A stack of four layers of electrons

Fermions with the Coulomb interaction fill parallel planes, each with density 1/(πr_s²) and a neutralizing background in that plane, with no tunnelling. In Hartree units, we bound the ground-state energy per particle, ε, for d = 1, 2 and 4.

Layer | Height z | Charge | r_s | Flavours | Principal masses
1 | 0 | −1 | 2 | 2 | 1, 9
2 | d | −1 | 3 | 2 | 1, 9
3 | 2d | −1 | 2 | 2 | 1
4 | 3d | −1 | 3 | 1 | 0.5

Bounds on ε are rounded outwards (lower ones down, upper ones up). Gaps and the trial's gain come from the printed numbers.

A layer with ν flavours has kinetic energy at least t = 1/(ν m r_s²), and its Fermi sea has the exchange energy −8/(3π√ν r_s), with m the masses' geometric mean and exchange reduced by the ellipse. From above, each layer is independently a sea, a polarized sea or a crystal (a polarized determinant of Gaussians on a triangular lattice). Let x be its share of the particles.

Layer | Share x | t | Exchange | Best state | Kinetic | Potential
1 | 9/26 | 0.0417 | −0.279 | polarized | 0.0833 | −0.3945
2 | 4/26 | 0.0185 | −0.186 | crystal | 0.0777 | −0.3056
3 | 9/26 | 0.1250 | −0.300 | sea | 0.1250 | −0.3001
4 | 4/26 | 0.2222 | −0.283 | sea | 0.2222 | −0.2829
So Σxt = 0.0947 and ε ≤ −0.212.

From below (Onsager, Lieb–Narnhofer), smear each charge of layer i, and its background, over a ball of radius Rᵢ, and let zᵢⱼ be the layers' distances. By Newton's theorem that can only lower repulsion. The smeared energy is positive, once the self-energies 3x/(5R) are added. A sheet's potential is −2πn|z|, so unsmearing the backgrounds costs xᵢ⟨|zᵢⱼ + h − h′| − zᵢⱼ⟩/r_s,j² for each ordered pair of layers, h and h′ being heights in their balls. Within a layer that's 18xR/(35r_s²). For hollow shells 3/5 and 18/35 become 1/2 and 2/3.

d = 1 | 1 | 2 | 3 | 4
R | 1.78 | 1.61 | 1.64 | 1.91
R/r_s | 0.89 | 0.54 | 0.82 | 0.64
self-energy | 0.1167 | 0.0573 | 0.1266 | 0.0483
own background | 0.0792 | 0.0142 | 0.0730 | 0.0168
The overlap 3–4 (1.64 + 1.91 > 1) costs 0.0180, 1–2 (1.78 + 1.61 > 1) costs 0.0158, 2–3 (1.61 + 1.64 > 1) costs 0.0139, 1–3 (1.78 + 1.64 > 2) costs 0.0033 and 2–4 (1.61 + 1.91 > 2) costs 0.0008. The remaining overlap 1–4 costs less than 0.0001. So ε ≥ 0.0947 − 0.3489 − 0.1832 − 0.0519, which certifies −0.490.

d = 2 | 1 | 2 | 3 | 4
R | 2.03 | 2.11 | 1.92 | 2.39
R/r_s | 1.0 | 0.70 | 0.96 | 0.80
self-energy | 0.1023 | 0.0437 | 0.1082 | 0.0386
own background | 0.0903 | 0.0185 | 0.0855 | 0.0210
The overlap 3–4 (1.92 + 2.39 > 2) costs 0.0060, 1–2 (2.03 + 2.11 > 2) costs 0.0048 and 2–3 (2.11 + 1.92 > 2) costs 0.0042. The remaining overlap 2–4 costs less than 0.0001. So ε ≥ 0.0947 − 0.2928 − 0.2153 − 0.0151, which certifies −0.429.

d = 4 | 1 | 2 | 3 | 4
R | 2.1 | 3.1 | 2.1 | 3.1
R/r_s | 1.1 | 1.0 | 1.1 | 1.0
self-energy | 0.0989 | 0.0298 | 0.0989 | 0.0298
own background | 0.0935 | 0.0273 | 0.0935 | 0.0273
The overlap 1–2 (2.1 + 3.1 > 4) costs 0.0001, 2–3 (3.1 + 2.1 > 4) costs 0.0001 and 3–4 (2.1 + 3.1 > 4) costs 0.0001. So ε ≥ 0.0947 − 0.2574 − 0.2416 − 0.0003, which certifies −0.405.

ε ≥ | d = 1 | d = 2 | d = 4
equal shells | −0.518 (R = 1.36) | −0.452 (R = 1.63) | −0.431 (R = 1.9)
unequal shells | −0.516 | −0.451 | −0.424
unequal balls | −0.490 | −0.429 | −0.405
best gap/0.307, the trial's gain over Σxt | 91% | 71% | 63%